Beyond T2 with three-electron density matrices: the thiopyrylium ion (C₅H₅S⁺) with C3–H3 at 1.3 Å, (6e, 6o)

The model geometry is planar C2v, with these bond lengths in Å: C1–C2, C1–C5 1.39; C2–C3, C4–C5 1.37; C3–S, C4–S 1.69; C1–H1 1.08; C2–H2, C5–H5 1.08; C3–H3, C4–H4 1.08. Angles: C5–C1–C2 123°, C3–C2–C1 123°, H2–C2–C1 119°, H3–C3–C2 121°. From there C3–H3 is set to 1.3 Å, the pieces moving rigidly. H is the Coulomb Hamiltonian of 6 electrons in the 6 natural orbitals of a ¹A′ CASSCF/6-31G solution, with 22 inner orbitals (19 a′, 3 a″) kept full. This finite model is defined by its integrals in double precision, and its lower bounds say nothing about the continuum.

Orbitals (Cs labels; main atomic weights):
1 (a′): σ(C2–C3); C2 2p 40%, C3 2p 28%, C3 2s 20%
2 (a′): σ(C3–H3); C3 2p 45%, H3 1s 40%
3 (a″): π(C2–C3); C3 2p 43%, C2 2p 42%
4 (a″): π*(C2–C3, C3–S); C3 2p 52%, C2 2p 35%
5 (a′): σ*(C3–H3); H3 1s 57%, C3 2p 23%
6 (a′): σ*(C2–C3); C2 2p 29%, C3 2p 29%, C2 2s 21%

The determinant Φ with occupations |222000⟩ lies at −589.3555 hartree. E is H's lowest singlet eigenvalue, in millihartree (mEh) from there, and −E will be called the correlation energy. How much of the gap that the two-electron conditions leave do the four three-electron conditions close, and which of them matter?

Energy bounds are rounded outwards (lower ones down, upper ones up). The gaps and percentages that follow come from the printed numbers.

⟨H⟩ is linear in the one- and two-electron density matrices (the moments), so its minimum under conditions that every state obeys is a lower bound, here certified in interval arithmetic. The minimizing moments are called the optimum. With annihilators a, occupations n = a†a and their total N, ⟨B†B⟩ ≥ 0 for any linear combination B of monomials aa (D), a†a† (Q) or a†a (G). For aaa (T1) or a†aa (T2), the three-electron terms cancel in ⟨B†B + BB†⟩ ≥ 0. The moments are spin-invariant, and obey the sum rules ⟨X(N − 6)⟩ = ⟨XS_z⟩ = 0 for X = 1 or a†a.

Full CI (95 ¹A′ functions) gives a state Ψ with the leading weights |222000⟩ 0.948, |220200⟩ 0.018, |202020⟩ 0.014, |121101⟩ 0.0080, |022002⟩ 0.0032, |211110⟩ 0.0029. Ψ proves E ≤ −74.5724 and is numerically exact, so a lower bound's gap to that is its own slack. With two-electron moments alone:
conditions | E ≥ | gap | gap over −E | seconds
DQG | −80.05 | 5.4776 | 7.3% | 0.2
DQG+T1 | −75.660 | 1.0876 | 1.5% | 0.3
DQG+T1+T2 | −74.7622 | 0.1898 | 0.25% | 1.1

T1 and T2 each ask only that a sum of two squares be positive. With three-electron moments as further unknowns, each square can be held positive alone: ⟨B†B⟩ ≥ 0 for B of type aaa (D3) and a†a†a† (Q3), which add up to T1, and a†aa (E3) and a†a†a (F3), which add up to T2. The sum rules, now also with X = a†a†aa, tie the 20 electron triples to the 15 pairs. The unknowns grow from 204 to 1,579, and the new conditions are matrices of these sizes, by spatial symmetry.
operators | a′ | a″
D3, Q3, spin 1/2 | 36 | 34
D3, Q3, spin 3/2 | 8 | 12
E3, F3, spin 1/2 | 112 | 104
E3, F3, spin 3/2 | 44 | 46

Each line below adds some of them to DQG+T1+T2. An eigenvalue is the least value of a condition's mean square over B with coefficients of norm 1, and the last column has those below −10⁻⁵ of the conditions left out, at the optimum found. That optimum is uncertified. Its three-electron moments do not enter ⟨H⟩ and need not be unique, so one violated inequality can sometimes be mended at no cost, even where the whole condition cannot.
added | E ≥ | gap over −E | share of the DQG+T1+T2 gap closed | seconds | eigenvalues
D3 and Q3 | −74.7620 | 0.25% | 0.1% | 8.2 | E3 −0.0017, F3 −0.0018
E3 | −74.5880 | 0.021% | 92% | 8.9 | Q3 −0.00011, F3 −0.00016
F3 | −74.5923 | 0.027% | 90% | 6.2 | D3 −0.00017, E3 −0.00026
E3 and F3 | −74.5752 | 0.0038% | 99% | 13 | –
all four | −74.5751 | 0.0036% | 99% | 14 | –

With D3 and Q3, the optimum violates F3, for example on orbitals 2 [σ(C3–H3)], 3 [π(C2–C3)] and 5 [σ*(C3–H3)]. Take B₁ = a†₃↑a†₅↑a₂↓ and B₂ = a†₂↑a†₃↑a₅↓.
rounded mean of | Ψ | optimum
B₁†B₁ = n₂↓(1−n₃↑)(1−n₅↑) = n₂↓ − n₂↓n₃↑ − n₂↓n₅↑ + n₂↓n₃↑n₅↑ | 0.02321 | 0.02345
B₂†B₂ = (1−n₂↑)(1−n₃↑)n₅↓ | 0.00044 | 0.00026
B₁†B₂ = (1−n₃↑)a†₂↑a†₂↓a₅↓a₅↑ | −0.00312 | −0.00285
In the last column the cross term's size exceeds the Cauchy–Schwarz limit √(0.02345×0.00026) = 0.00247. For B = B₁ + 7B₂, ⟨B†B⟩ = 0.02345 + 49×0.00026 − 14×0.00285 = −0.00371, against 0.00109 in Ψ. T2 lets this pass, because the optimum's ⟨BB†⟩ is about 45, which makes up for it. Imposing this 2×2 block alone gains next to nothing.

The optima can be compared with Ψ. In this selection, n with no arrow counts both spins, and S is an orbital's spin.
rounded mean of | Ψ | all four | DQG+T1+T2 | DQG
n₁ | 1.982 | 1.982 | 1.982 | 1.979
n₂ | 1.964 | 1.964 | 1.964 | 1.961
n₃ | 1.949 | 1.949 | 1.949 | 1.942
n₄ | 0.052 | 0.052 | 0.052 | 0.059
n₅ | 0.035 | 0.035 | 0.035 | 0.039
n₆ | 0.018 | 0.018 | 0.019 | 0.020
a†₄↑a†₄↓a₃↓a₃↑ | −0.136 | −0.136 | −0.136 | −0.143
a†₅↑a†₅↓a₂↓a₂↑ | −0.121 | −0.121 | −0.121 | −0.130
a†₆↑a†₆↓a₁↓a₁↑ | −0.058 | −0.058 | −0.059 | −0.064
S₃·S₄ | −0.006 | −0.006 | −0.006 | −0.005
S₁·S₆ | −0.005 | −0.005 | −0.005 | −0.006

So −74.5751 ≤ E ≤ −74.5724. The three-electron conditions divide the gap by about 0.1898/0.0027 = 70, for 13 times the run time.